Contact forces on a line: energy bounds for AAB, ABB and AABB with masses 1 : 3

Particles on a continuous line, at zero total momentum, have H = Σpᵢ²/2mᵢ − Σgᵢⱼ δ(xᵢ − xⱼ), with ħ = 1, masses m_A = 1 and m_B = 3, and couplings g_AA = 1, g_AB = 1 and g_BB = 3. Like particles are bosons. Bound the bottom E of the spectrum of AAB, ABB and AABB, and test its stability.

Bounds given as decimals are rounded outwards (lower ones down, upper ones up), and decimal values of ε down. Percentages come from the printed numbers.

Pairs. If the kinetic energy is shared out as Σaᵢⱼpᵢⱼ², with pᵢⱼ conjugate to xᵢ − xⱼ, each attractive pair contributes at least −g²/4a. With μ the reduced mass, the naive a = 1/[2μ(N − 1)], for N particles, drops the pairs' overall motion, and Hall and Post's a = (mᵢ + mⱼ)/(2μΣm) does not. Their optimized version also mixes spectators' momenta into each pᵢⱼ (particles are numbered alphabetically). Percentages are gaps to the best upper bound, relative to its size.
For AAB, the attractive pairs AA and AB get a = (1/2, 1/3) and E ≥ −1/2 + 2 × (−3/4) = −2 (50%), or a = (2/5, 8/15) and E ≥ −5/8 + 2 × (−15/32) = −25/16 (17%). With p₁₂ = (p₁ − p₂)/2 and p₁₃ = (p₁ − p₃)/2 − (2/11)p₂, the shares can be a = (0.5541, 0.4795), rounded down, and E ≥ −1.494 (12%).
For ABB, the attractive pairs AB and BB get a = (1/3, 1/6) and E ≥ 2 × (−3/4) − 27/2 = −15 (83%), or a = (8/21, 2/7) and E ≥ 2 × (−21/32) − 63/8 = −147/16 (12%). With p₁₂ = (p₁ − p₂)/2 − (7/16)p₃ and p₂₃ = (p₂ − p₃)/2, the shares can be a = (0.3107, 0.3309), rounded down, and E ≥ −8.409 (2.5%).
For AABB, the attractive pairs AA, AB and BB get a = (1/3, 2/9, 1/9) and E ≥ −3/4 + 4 × (−9/8) − 81/4 = −51/2 (140%), or a = (1/4, 1/3, 1/4) and E ≥ −1 + 4 × (−3/4) − 9 = −13 (22%). With p₁₂ = (p₁ − p₂)/2, p₁₃ = (p₁ − p₃)/2 − (7/24)p₂ − (5/12)p₄ and p₃₄ = (p₃ − p₄)/2, the shares can be a = (0.3397, 0.2633, 0.3260), rounded down, and E ≥ −11.44 (7.6%).

Orderings. Cut space into the orderings of the particles, and split each contact's g into shares y and y′ for the two orderings that meet there. In one ordering, give the particles numbers u that step up by y from left to right. Completing the squares |∂ᵢΨ + 2mᵢuᵢΨ|², with Σmu shifted to 0, absorbs those shares and leaves the energy ε = −2[Σmu² − (Σmu)²/Σm], so E ≥ min ε. One choice is y = g/2. Another is Barta's, 2mᵢuᵢ = −∂ᵢ ln ψ for ψ = exp(−Σκᵢⱼ|xᵢ − xⱼ|) with κ = μg, and then ε is ψ's local energy. Mirror images are counted together.
For AAB, κ = 1/2 (AA) and 3/4 (AB).
ordering | ε for y = g/2 | 2mu from ψ | its ε
AAB | −8/5 | −5/4, −1/4, 3/2 | −19/16
ABA | −1 | −5/4, 0, 5/4 | −25/16
Halving is limited by AAB, where u = (0, 1/2, 1) and E ≥ −2[13/4 − (7/2)²/5] = −8/5 (20%). Barta's choice is limited by ABA, and gives E ≥ −25/16 (17%).
For ABB, κ = 3/4 (AB) and 9/2 (BB).
ordering | ε for y = g/2 | 2mu from ψ | its ε
ABB | −66/7 | −3/2, −15/4, 21/4 | −129/16
BAB | −3 | −21/4, 0, 21/4 | −147/16
Halving is limited by ABB, where u = (0, 1/2, 2) and E ≥ −2[51/4 − (15/2)²/7] = −66/7 (15%). Barta's choice is limited by BAB, and gives E ≥ −147/16 (12%).
For AABB, κ = 1/2 (AA), 3/4 (AB) and 9/2 (BB).
ordering | ε for y = g/2 | 2mu from ψ | its ε
AABB | −55/4 | −2, −1, −3, 6 | −10
ABAB | −19/4 | −2, −9/2, 1/2, 6 | −23/2
ABBA | −13 | −2, −9/2, 9/2, 2 | −43/4
BAAB | −7 | −6, −1/2, 1/2, 6 | −49/4
Halving is limited by AABB, where u = (0, 1/2, 1, 5/2) and E ≥ −2[22 − 11²/8] = −55/4 (29%). Barta's choice is limited by BAAB, and gives E ≥ −49/4 (15%).

Best shares. Maximizing min ε, with y + y′ ≥ g at each contact, is a convex problem, whose solution is rounded here. The last column compares its multipliers with the orderings' probabilities in the best one-term trial state shown below, each rounded so that they add up to 1. For AAB:
ordering | y | ε | probability
AAB | 0.5, 0.422 | −1.334 | 0.589 / 0.625
ABA | 0.578, 0.578 | −1.337 | 0.411 / 0.375
So E ≥ −1.337, and with six decimals in y, E ≥ −1.3349 (0.27%, 0.05 s).
For ABB:
ordering | y | ε | probability
ABB | 0.173, 1.5 | −8.211 | 0.863 / 0.867
BAB | 0.827, 0.827 | −8.208 | 0.137 / 0.133
So E ≥ −8.211, and with six decimals in y, E ≥ −8.2100 (0.038%, 0.01 s).
For AABB:
ordering | y | ε | probability
AABB | 0.5, 0.102, 1.5 | −10.65 | 0.414 / 0.429
ABAB | 0.319, 0.898, 0.763 | −10.64 | 0.221 / 0.214
ABBA | 0.237, 1.5, 0.237 | −10.65 | 0.325 / 0.321
BAAB | 0.681, 0.5, 0.681 | −10.66 | 0.040 / 0.036
So E ≥ −10.66, and with six decimals in y, E ≥ −10.6431 (0.084%, 0.02 s).

Upper bounds. The state exp(−Σ c × gap between neighbours) is continuous if each rate c depends only on the two groups that the gap separates, and an ordering then has weight Π1/c, as does its mirror image.
For AAB, ψ has c = 5/4 (A|AB) and 3/2 (B|AA), and the weighted mean of its ε gives E ≤ −85/64. A sum of six such terms gives −1.3313 (0.06 s).
For ABB, ψ has c = 3/2 (A|BB) and 21/4 (B|AB), and the weighted mean of its ε gives E ≤ −525/64. Rates (1.6, 5.2) give −8.2044, and a sum of six such terms gives −8.2069 (0.3 s).
For AABB, ψ has c = 2 (A|ABB), 6 (B|AAB), 3 (AA|BB) and 13/2 (AB|AB), and the weighted mean of its ε gives E ≤ −308/29. Rates (2, 6, 3.2, 6.4) give −10.6285, and a sum of six such terms gives −10.6342 (0.9 s).

Result. The same method bounds the fragments, whose energies are the break-up thresholds. For AAB, −1.3349 ≤ E ≤ −1.3313. The thresholds obey E(AB) ≥ −3/8 and E(AA) ≥ −1/4, so AAB is stable by at least 0.95. For ABB, −8.2100 ≤ E ≤ −8.2069. The thresholds obey E(BB) ≥ −27/4 and E(AB) ≥ −3/8, so ABB is stable by at least 1.4. For AABB, −10.6431 ≤ E ≤ −10.6342. The thresholds obey E(ABB) ≥ −8.2100, E(BB) + E(AA) ≥ −7.0000, E(AAB) ≥ −1.3349 and E(AB) + E(AB) ≥ −0.7500, so AABB is stable by at least 2.4.